Stretching zero-point energy of BCl₂⁺

Consider the 2 bonds of BCl₂⁺, leaving out all other motion: 1 and 2 are B–Cl (1.614 Å, a = 1.73 Å⁻¹). With Δrᵢ a bond's extension and aᵢ its Morse parameter, let xᵢ = aᵢΔrᵢ ∈ ℝ, pᵢ = −i∂/∂xᵢ and yᵢ = 1 − exp(−xᵢ). Wilson's kinetic matrix and B3LYP/def2-TZVPP force constants, rounded and without couplings under 0.4%, give symmetric matrices g and f. In cm⁻¹, H = p·gp + y·fy, with

p·gp = 6.03(p₁² + p₂²) − 9.2p₁p₂,
y·fy = 52300(y₁² + y₂²) + 5000y₁y₂.

Bound its lowest eigenvalue E. All claims are about this model, not about experiment.

Bounds, including any figure marked "at least" or "at most", are rounded outwards (lower ones down, upper ones up); within lower bounds, ε and d·η/2 are rounded up, and the bonds' energies down, while the full N is shrunk slightly. The percentages below come from the printed numbers.

Uncoupled, each bond would be a Morse oscillator with energy √(gᵢᵢfᵢᵢ) − gᵢᵢ/4, in all 2·560.070 = 1120.140. Since |2gᵢⱼpᵢpⱼ| ≤ ε(gᵢᵢpᵢ² + gⱼⱼpⱼ²) for ε = |gᵢⱼ|/√(gᵢᵢgⱼⱼ), and likewise for f, paying for the cross terms leaves the shares (0.237, 0.237) of the gᵢᵢ and (0.952, 0.952) of the fᵢᵢ. So E ≥ 2·266.39 = 532.78, and with one quantum in bond 1 the next level is at least 1063.42.

Completing a square with any vector field F(x) gives p·gp ≥ div F − F·g⁻¹F. Take F = N(y − η) for a matrix N with diagonal d, so that div F = Σdᵢ(1 − yᵢ), and put η = f⁻¹d/2. What remains is a quadratic form, and

E ≥ tr N − d·η/2 whenever f − Nᵀg⁻¹N ⪰ 0.

For N = diag(279.9, 279.9) that matrix has the pivots 21200, 27.9, and E ≥ 559.8 − 0.72. The choice N = √(gf) makes the matrix vanish. Its trace is half the sum of the harmonic frequencies 559.9, 1455.2, which before their rounding is at least 1007.51. It has d = (503.76, 503.76) and η = (0.00460, 0.00460), whose unrounded values give d·η/2 ≤ 2.32. A rounded version that passes the test exactly is N = [503.75, −223.82; −223.82, 503.75], which gives 1005.18.

From above, take the product of exp(−bᵢ(1 − mᵢ)xᵢ + bᵢyᵢ), with b = (93.13, 93.13) and means ⟨y⟩ = m = (0.00512, 0.00512). Its energy is 558.70 (kinetic) + 558.71 (variances) + 2.87 (m·fm). Ritz's method multiplies it by polynomials in y. Each distance below is to the best opposite bound, 1005.4557 or 1005.4598, relative to the anharmonic correction 2.32.

method | bound | distance | time
N diagonal | ≥ 559.08 | 19200% | 20 ms
N full (4 entries) | ≥ 1005.19 | 12% | 2 ms
degree 0 (1 function) | ≤ 1120.3 | 4950% | 10 ms
degree 2 (6 functions) | ≤ 1021.4 | 687% | 10 ms
degree 4 (15 functions) | ≤ 1008.2 | 118% | 10 ms
degree 6 (28 functions) | ≤ 1005.97 | 22% | 10 ms
degree 8 (45 functions) | ≤ 1005.556 | 4.3% | 10 ms
degree 12 (91 functions) | ≤ 1005.4622 | 0.28% | 20 ms
degree 16 (153 functions) | ≤ 1005.4598 | 0.18% | 20 ms

Temple's inequality, with the variance 0.2346 at degree 16 and the next level's bound 1063.42, gives E ≥ 1005.4557. That beats the full N. So 1005.4557 ≤ E ≤ 1005.4598 for BCl₂⁺, and the uncoupled value is too high by at least 110.

Relative to the diagonal, bonds 1 and 2 are coupled by −0.763 in g and 0.048 in f, and their y's have correlation −0.480 in the Ritz state. Ignoring it costs at most 450 from below (N diagonal) and at most 120 from above (a product).

Gaps and ratios use the printed bounds unless stated. Intermediate decimals and uncertified values are each rounded from full precision. The final lower bound is from Temple's inequality. The rounded N that is printed proves less.